Cluster expansion of a lattice gas on the rectangular lattice: how to share the energy among clusters

The infinite rectangular lattice consists of the integer points (x, y), with metric R² = x² + 2y². Each site has an occupation n = 0 or 1, and H = Σ V nᵢnⱼ + Σ W nᵢnⱼnₖ + Σ Y nᵢnⱼnₖnₗ − Σ μ nᵢ, counting each pair once, with couplings labelled by symmetry class. W acts on every image of the right triangle (0,0), (1,0), (0,1) (4 per site). Y acts on every image of the rectangle (0,0), (1,0), (0,1), (1,1) (1 per site).

class | R² | example | pairs per site
1 | 1 | (0,0) to (1,0) | 1
2 | 2 | (0,0) to (0,1) | 1
4 | 4 | (0,0) to (2,0) | 1

Bound the ground-state energy per site, E₀, for (V₁, V₂, V₄, W, Y, μ) = (10, −2, 2, 1, −1, 6), (3, 2, 1, 1, −1, 2) and (8, 4, −1, 1, −1, 26).

With spatial averages θ = ⟨n⟩, P = ⟨nᵢnⱼ⟩, T = ⟨nᵢnⱼnₖ⟩ and U = ⟨nᵢnⱼnₖnₗ⟩, the energy per site is E = V₁P₁ + V₂P₂ + V₄P₄ + 4WT + YU − μθ. If a cluster's energy ε averages to E over its symmetry images, then E₀ ≥ min ε. Equal shares divide each coefficient by the number of such terms in the cluster. Optimized shares, from a linear program, move weight between terms that are congruent under the lattice's symmetries. Consistent marginals also allow differences of congruent products that are not in H, which average to zero too. Every bound is checked exactly on all states. The clusters need not be nested, and a site's letter also stands for its value.

sites | cluster | terms in θ, P₁, P₂, P₄, T, U | states up to symmetry
6 | a (0,0), b (1,0), c (2,0), d (0,1), e (1,1), f (2,1) | 6, 4, 3, 2, 8, 2 | 24
8 | a (−1,0), b (0,0), c (1,0), d (2,0), e (−1,1), f (0,1), g (1,1), k (2,1) | 8, 6, 4, 4, 12, 3 | 76
10 | a (−1,0), b (0,0), c (1,0), d (2,0), e (3,0), f (−1,1), g (0,1), k (1,1), l (2,1), m (3,1) | 10, 8, 5, 6, 16, 4 | 288
12 | a (−1,0), b (0,0), c (1,0), d (2,0), e (−1,1), f (0,1), g (1,1), k (2,1), l (−1,2), m (0,2), o (1,2), p (2,2) | 12, 9, 8, 6, 24, 6 | 1120

The 6-site cluster can be checked by hand. The table below lists its states up to symmetry, with their sums of the terms in θ, P₁, P₂, P₄, T, U, and their energies.
For (10, −2, 2, 1, −1, 6), equal shares for (θ, P₁, P₂, P₄, T, U) are (−1, 5/2, −2/3, 1, 1/2, −1/2), which gives ε₁ ≥ −10/3. Adding (1/6)(ad + cf) − (1/3)be, which averages to 0, gives ε₁′ ≥ −3.
For (3, 2, 1, 1, −1, 2), equal shares are (−1/3, 3/4, 2/3, 1/2, 1/2, −1/2), which gives ε₂ ≥ −2/3.
For (8, 4, −1, 1, −1, 26), equal shares are (−13/3, 2, 4/3, −1/2, 1/2, −1/2), which gives ε₃ ≥ −47/3. Adding (1/12)(a + c + d + f) − (1/6)(b + e) + (11/12)(ad + cf) − (11/6)be, which averages to 0, gives ε₃′ ≥ −27/2.

abcdef | sums of its terms | 6ε₁ | 2ε₁′ | 12ε₂ | 6ε₃ | 4ε₃′
000000 | 0, 0, 0, 0, 0, 0 | 0 | 0 | 0 | 0 | 0
000001 | 1, 0, 0, 0, 0, 0 | −6 | −2 | −4 | −26 | −17
000010 | 1, 0, 0, 0, 0, 0 | −6 | −2 | −4 | −26 | −18
000011 | 2, 1, 0, 0, 0, 0 | 3 | 1 | 1 | −40 | −27
000101 | 2, 0, 0, 1, 0, 0 | −6 | −2 | −2 | −55 | −36
000111 | 3, 2, 0, 1, 0, 0 | 18 | 6 | 12 | −57 | −38
001001 | 2, 0, 1, 0, 0, 0 | −16 | −5 | 0 | −44 | −25
001010 | 2, 0, 0, 0, 0, 0 | −12 | −4 | −8 | −52 | −35
001011 | 3, 1, 1, 0, 1, 0 | −4 | −1 | 11 | −55 | −33
001100 | 2, 0, 0, 0, 0, 0 | −12 | −4 | −8 | −52 | −34
001101 | 3, 0, 1, 1, 0, 0 | −16 | −5 | 2 | −73 | −44
001110 | 3, 1, 0, 0, 0, 0 | −3 | −1 | −3 | −66 | −44
001111 | 4, 2, 1, 1, 1, 0 | 11 | 4 | 22 | −72 | −44
010010 | 2, 0, 1, 0, 0, 0 | −16 | −6 | 0 | −44 | −38
010011 | 3, 1, 1, 0, 1, 0 | −4 | −2 | 11 | −55 | −45
010101 | 3, 0, 0, 1, 0, 0 | −12 | −4 | −6 | −81 | −54
010111 | 4, 2, 1, 1, 2, 0 | 14 | 4 | 28 | −69 | −54
011011 | 4, 2, 2, 0, 4, 1 | 7 | 2 | 36 | −55 | −41
011101 | 4, 1, 1, 1, 1, 0 | −4 | −1 | 13 | −84 | −52
011110 | 4, 2, 1, 0, 2, 0 | 8 | 2 | 22 | −66 | −52
011111 | 5, 3, 2, 1, 5, 1 | 25 | 8 | 53 | −69 | −50
101101 | 4, 0, 2, 2, 0, 0 | −20 | −6 | 12 | −94 | −54
101111 | 5, 2, 2, 2, 2, 0 | 10 | 4 | 38 | −90 | −52
111111 | 6, 4, 3, 2, 8, 2 | 42 | 14 | 84 | −72 | −48

For (10, −2, 2, 1, −1, 6), take particles only where x ≡ 0 mod 2 (2-site cell). Its moments (θ, P₁, P₂, P₄, T, U) are (1/2, 0, 1/2, 1/2, 0, 0), so E₀ ≤ −3. The table gives a lowest state of each cluster under equal shares, and its lower bounds. Gaps, in brackets, are relative to the ordering energy (a uniformly random configuration’s energy minus this one’s), −1/16 + 3 = 47/16. Consistent marginals gain nothing over optimized shares on these clusters.

sites | lowest state | equal | optimized
6 | 101101 | −10/3 (11%) | −3
8 | 10011001 | −4 (34%) | −3
10 | 1010110101 | −52/15 (16%) | −3
12 | 100110011001 | −4 (34%) | −3

So E₀ = −3. On 6 sites equal shares pick 101101, which, averaged over the cluster's symmetries, gives ⟨be⟩ = 0 but ⟨ad⟩ = 1, although these are congruent.

For (3, 2, 1, 1, −1, 2), take particles only where x − y ≡ 0 mod 3 (3-site cell). Its moments are (1/3, 0, 0, 0, 0, 0), so E₀ ≤ −2/3. Gaps, in brackets, are relative to the ordering energy, 15/16 + 2/3 = 77/48. Consistent marginals gain nothing over optimized shares on these clusters. An entry “same” repeats the bound to its left.

sites | lowest state | equal | optimized
6 | 001010 | −2/3 | same
8 | 00101001 | −3/4 (5.2%) | −2/3
10 | 0100110010 | −4/5 (8.3%) | −2/3
12 | 100100101001 | −5/6 (10%) | −2/3

So E₀ = −2/3. On 8 sites equal shares pick 00101001, which gives ⟨b⟩ = 1/4 but ⟨a⟩ = 1/2.

For (8, 4, −1, 1, −1, 26), take particles only where x + y ≡ 0 mod 2 (2-site cell). Its moments are (1/2, 0, 0, 1/2, 0, 0), so E₀ ≤ −27/2. Gaps, in brackets, are relative to the ordering energy, −157/16 + 27/2 = 59/16. Consistent marginals gain nothing over optimized shares on these clusters.

sites | lowest state | equal | optimized
6 | 101101 | −47/3 (59%) | −27/2
8 | 10111101 | −44/3 (32%) | −27/2
10 | 1010111011 | −73/5 (30%) | −27/2
12 | 101101011011 | −265/18 (33%) | −27/2

So E₀ = −27/2.

The linear programs for the two largest clusters took 0.1 s on 10 sites and 0.7 s on 12 sites.